Young-diagram inequalities for the SU(4) polyacene strip

For each n ∈ ℤ, the sites aₙ, bₙ, cₙ and dₙ have four states (colours), P swaps two sites, and

H = Σₙ [P(aₙ, cₙ) + P(bₙ, dₙ) + P(cₙ, aₙ₊₁) + P(dₙ, bₙ₊₁) + P(aₙ, bₙ)].

Bound the ground-state energy per cell, e, in exact rationals.

Bounds and percentage ranges are rounded outwards (lower ends down, upper ends up), but values after ≈ are rounded to the nearest. The gap and percentages come from the printed bounds.

Averaged over n, let x = ⟨P(aₙ, cₙ) + P(bₙ, dₙ) + P(cₙ, aₙ₊₁) + P(dₙ, bₙ₊₁)⟩/4 and y = ⟨P(aₙ, bₙ)⟩, so that e = 4x + y. A block here is two groups of sites, with one coupling inside each and one between them. The sum P(A) of all swaps in a group equals Σ(column − row) over the boxes of its Young diagram, which has at most four rows and is written by row lengths. The swaps across are P(A; B) = P(A ∪ B) − P(A) − P(B), and α⊗β → γ gives the diagrams of A, B and A ∪ B. A block's lowest level, averaged over its images under the lattice's symmetries, is a linear inequality on the means, and a linear program combines these.

Single bonds give x ≥ −1 and y ≥ −1, so e ≥ −4 − 1 = −5. Such blocks of three, four, five or six gain nothing in x and y alone.

Bring in the uncoupled p = ⟨P(aₙ, aₙ₊₁) + P(bₙ, bₙ₊₁)⟩/2, which must cancel in the end:
- P(a₁, c₁, b₂, c₂; a₂) is least for [211]⊗[1] → [2111], at −5 + 2 = −3, so 2x + y + p ≥ −3.
- 2P(a₁, a₂; c₁) − P(a₁, a₂) is least for [11]⊗[1] → [111], at 2(−3 + 1) − (−1) = −3, tied with [2]⊗[1] → [21], so 4x − p ≥ −3.
Then e = (2/3)(2x + y + p) + (2/3)(4x − p) + (1/3)y ≥ −2 − 2 − 1/3 = −13/3 ≈ −4.3333. An optimal point is x = −5/6, y = −1, p = −1/3.

Bring in the uncoupled q = ⟨P(aₙ, dₙ) + P(bₙ, cₙ) + P(cₙ, bₙ₊₁) + P(dₙ, aₙ₊₁)⟩/4, which must cancel in the end:
- P(b₁, c₁, d₁, a₂; a₁, b₂) is least for [211]⊗[2] → [2211], at −5 + 2 − 1 = −4, tied with [22]⊗[11] → [2211], [22]⊗[2] → [222] and [31]⊗[11] → [3111], so x + y + p + q ≥ −2.
- 2P(b₁, c₁; a₁) − P(b₁, c₁) is least for [11]⊗[1] → [111], at 2(−3 + 1) − (−1) = −3, tied with [2]⊗[1] → [21], so 2x + 2y − q ≥ −3.
Then e = (5/11)(2x + y + p) + (2/11)(x + y + p + q) + (2/11)(2x + 2y − q) + (7/11)(4x − p) ≥ −15/11 − 4/11 − 6/11 − 21/11 = −46/11 ≈ −4.1818. An optimal point is x = −10/11, y = −6/11, p = −7/11, q = 1/11.

All two-group blocks of up to six among seven consecutive sites (ordered a₁, b₁, c₁, d₁, a₂, …), with 10 unknowns, give e ≥ −103/25 = −4.12 from 9 inequalities, a separate certificate that is not printed. The uncoupled p and q were picked with hindsight, by trying subsets of the means in this program's certificate.

From above, take products of antisymmetrized blocks. A swap is −1 inside one, and between blocks its mean is the chance of equal colours. Periods of 1, 2 and 3 cells were searched.
- Single sites, repeated every cell: give colour 1 to a₁, d₁ and colour 2 to b₁, c₁. Then x = 0 and y = 0, so e ≤ 0.
- Pairs, repeated every two cells: antisymmetrize a₁c₁ in colours {1, 2}, b₁d₁ in colours {3, 4}, a₂c₂ in colours {3, 4} and b₂d₂ in colours {1, 2}. Then x = (−4×1 + 4×0)/8 = −1/2 and y = 0, so e ≤ −2.
- Up to four sites, repeated every cell: antisymmetrize a₁b₁c₁d₁ in a singlet. Then x = (−2×1 + 2×1/4)/4 = −3/8 and y = −1, so e ≤ −5/2 = −2.5.

Numerically, weighted clusters of 8 sites certify e ≥ −4.030 (0.7 s for the best cluster tried), and a matrix-product state of bond dimension 32 certifies e ≤ −3.490 (8 s). The gap between the rational bounds −103/25 (from all two-group blocks) and −5/2 is 1.62, about 34% of the best upper bound's depth below the infinite-temperature energy of 1.25. By the numerical bounds, the rational lower bound's own error is 5 to 39% of that gap.

The matrix-product state has x = −0.684, y = −0.755, p = 0.100 and q = −0.187 (uncertified).